Two-sided bounds for a Dirac particle in a Woods–Saxon well

In the continuum in three dimensions (ħ = c = 1, unit mass), the radial Dirac equations are G′ + κG/r = (1 + E − V)F and F′ − κF/r = (1 − E + V)G, with V = −2/(1 + e^(r − 3)). Bound the lowest level above −1 for κ = −1 (1s1/2), κ = −2 (2p3/2) and κ = 1 (2p1/2). Errors are relative to the binding energy 1 − E.

Bounds are rounded outwards (lower ones down, upper ones up). Errors come from the printed numbers.

Eliminating F shows that Q = ∫[(G′ + κG/r)²/(1 + E − V) + (1 − E + V)G²] dr vanishes on an eigenfunction. Its denominator is positive for E > −1, as V ≤ 0. Completing the square with any guess y(r) for −F/G gives Q ≥ ∫(1 + y²)(L − E)G² dr, where L = V + (1 − y² + y′ − 2κy/r)/(1 + y²). So E ≥ inf L. Since Q falls as E rises, any G with Q < 0 at a trial energy under 1 puts a level below it (Talman's minimax). Averages are taken in G². From a simple start, and with coefficients from convex optimization, each step adds the term that does best and can be rounded and proved in interval arithmetic, with near ties going to the shorter formula. A few of the others, picked by rank, are compared with it, using unrounded and uncertified optima. The tables give L at a few radii, the lower bound's error, and the time to round and prove it. Errors are measured from the middle of a validated node count's interval.

Take κ = −1 (1s1/2).
1. With y = 0.3, L = V + (0.91 + 0.6/r)/1.09 ≥ −0.44, tightest at r ≈ 1.4.
2. Adding r/√(25 + r²) removes 81% of the error. That gain would be 94% as large with e^(−0.2r) and 30% with r/(0.04 + r²). The constant drops out. With y = 1.1r/√(25 + r²), y′ + 2y/r = 1.1(75 + 2r²)/(25 + r²)^(3/2) and L ≥ −0.259, tightest at r ≈ 1.6.
A node count gives −0.216444 < E < −0.216443.
step | L(0.3) | L(0.91) | L(1.6) | L(2.4) | L(4) | error | time
1 | 0.80 | −0.34 | −0.43 | −0.23 | 0.43 | 18% | 20 ms
2 | −0.228 | −0.236 | −0.259 | −0.206 | 0.125 | 3.5% | 70 ms
G = r e^(−0.9r) has ⟨V⟩ ≈ −1.52120 and ⟨0.9²/(0.834 − V)⟩ ≈ 0.35496, whose sum is below −1.166, so E ≤ −0.166 (4.1%). G = r e^(−2.32√(r² + 16)) has ⟨V⟩ ≈ −1.5730211 and ⟨(2.32r/√(16 + r²))²/(0.78398 − V)⟩ ≈ 0.3569950, whose sum is below −1.21602, so E ≤ −0.21602 (0.035%). The Schrödinger equation gives about −0.1993, rest mass included, which these bounds exclude even without the node count.

Take κ = −2 (2p3/2).
1. With y = 0.4, L = V + (0.84 + 1.6/r)/1.16 ≥ −0.051, tightest at r ≈ 1.9.
2. Adding r/(100 + r²) removes 79% of the error. That gain would be 88% as large with r e^(−0.1r). The constant drops out. With y = 21r/(100 + r²), y′ + 4y/r = 21(500 + 3r²)/(100 + r²)² and L ≥ 0.111, tightest at r ≈ 1.9.
A node count gives 0.154813 < E < 0.154814.
step | L(0.7) | L(1.4) | L(2.1) | L(3) | L(4) | error | time
1 | 0.877 | 0.045 | −0.041 | 0.184 | 0.531 | 24% | 20 ms
2 | 0.161 | 0.126 | 0.114 | 0.197 | 0.335 | 5.2% | 50 ms
G = r² e^(−1.2r) has ⟨V⟩ ≈ −1.38185 and ⟨1.2²/(1.193 − V)⟩ ≈ 0.57386, whose sum is below −0.807, so E ≤ 0.193 (4.5%). G = r² e^(−2.04√(r² + 9)) has ⟨V⟩ ≈ −1.3977719 and ⟨(2.04r/√(9 + r²))²/(1.15528 − V)⟩ ≈ 0.5530452, whose sum is below −0.84472, so E ≤ 0.15528 (0.055%).

Take κ = 1 (2p1/2).
1. With y = −1.06/r + 0.3, y′ − 2y/r = 3.18/r² − 0.6/r and L ≥ −0.096, tightest at r ≈ 1.9.
2. Adding r e^(−r) removes 83% of the error. That gain would be 99% as large with r/√(25 + r²). With y = −1.01/r + 0.7 − 1.295r e^(−r), y′ − 2y/r = 3.03/r² − 1.4/r + 1.295(1 + r)e^(−r) and L ≥ 0.049, tightest at r ≈ 1.3 and 2.5.
3. Adding r e^(−5r) removes 37% of the error. That gain would be 99% as large with r/√(25 + r²). With y = −1/r + 0.71 − 1.38r e^(−r) − 5.68r e^(−5r), y′ − 2y/r = 3/r² − 1.42/r + 1.38(1 + r)e^(−r) + 5.68(1 + 5r)e^(−5r) and L ≥ 0.06, tightest at r ≈ 0.31, 1.3 and 2.6.
A node count gives 0.079031 < E < 0.079032.
step | L(0.5) | L(1.2) | L(1.9) | L(2.8) | L(4) | error | time
1 | 0.287 | 0.051 | −0.095 | 0.078 | 0.508 | 19% | 0.1 s
2 | 0.329 | 0.051 | 0.062 | 0.056 | 0.204 | 3.3% | 0.2 s
3 | 0.097 | 0.062 | 0.073 | 0.065 | 0.197 | 2.1% | 0.3 s
G = r² e^(−1.1r) has ⟨V⟩ ≈ −1.30754 and ⟨(3/r − 1.1)²/(1.118 − V)⟩ ≈ 0.42471, whose sum is below −0.882, so E ≤ 0.118 (4.2%). G = r² e^(−1.99√(r² + 9)) has ⟨V⟩ ≈ −1.3846435 and ⟨(3/r − 1.99r/√(9 + r²))²/(1.07948 − V)⟩ ≈ 0.4641151, whose sum is below −0.92052, so E ≤ 0.07948 (0.049%).

Without the node counts, the best bounds above put E(−2) − E(−1) between 0.327 and 0.415, and E(1) − E(−2) between −0.096 and −0.031, which fixes the sign of this spin–orbit splitting.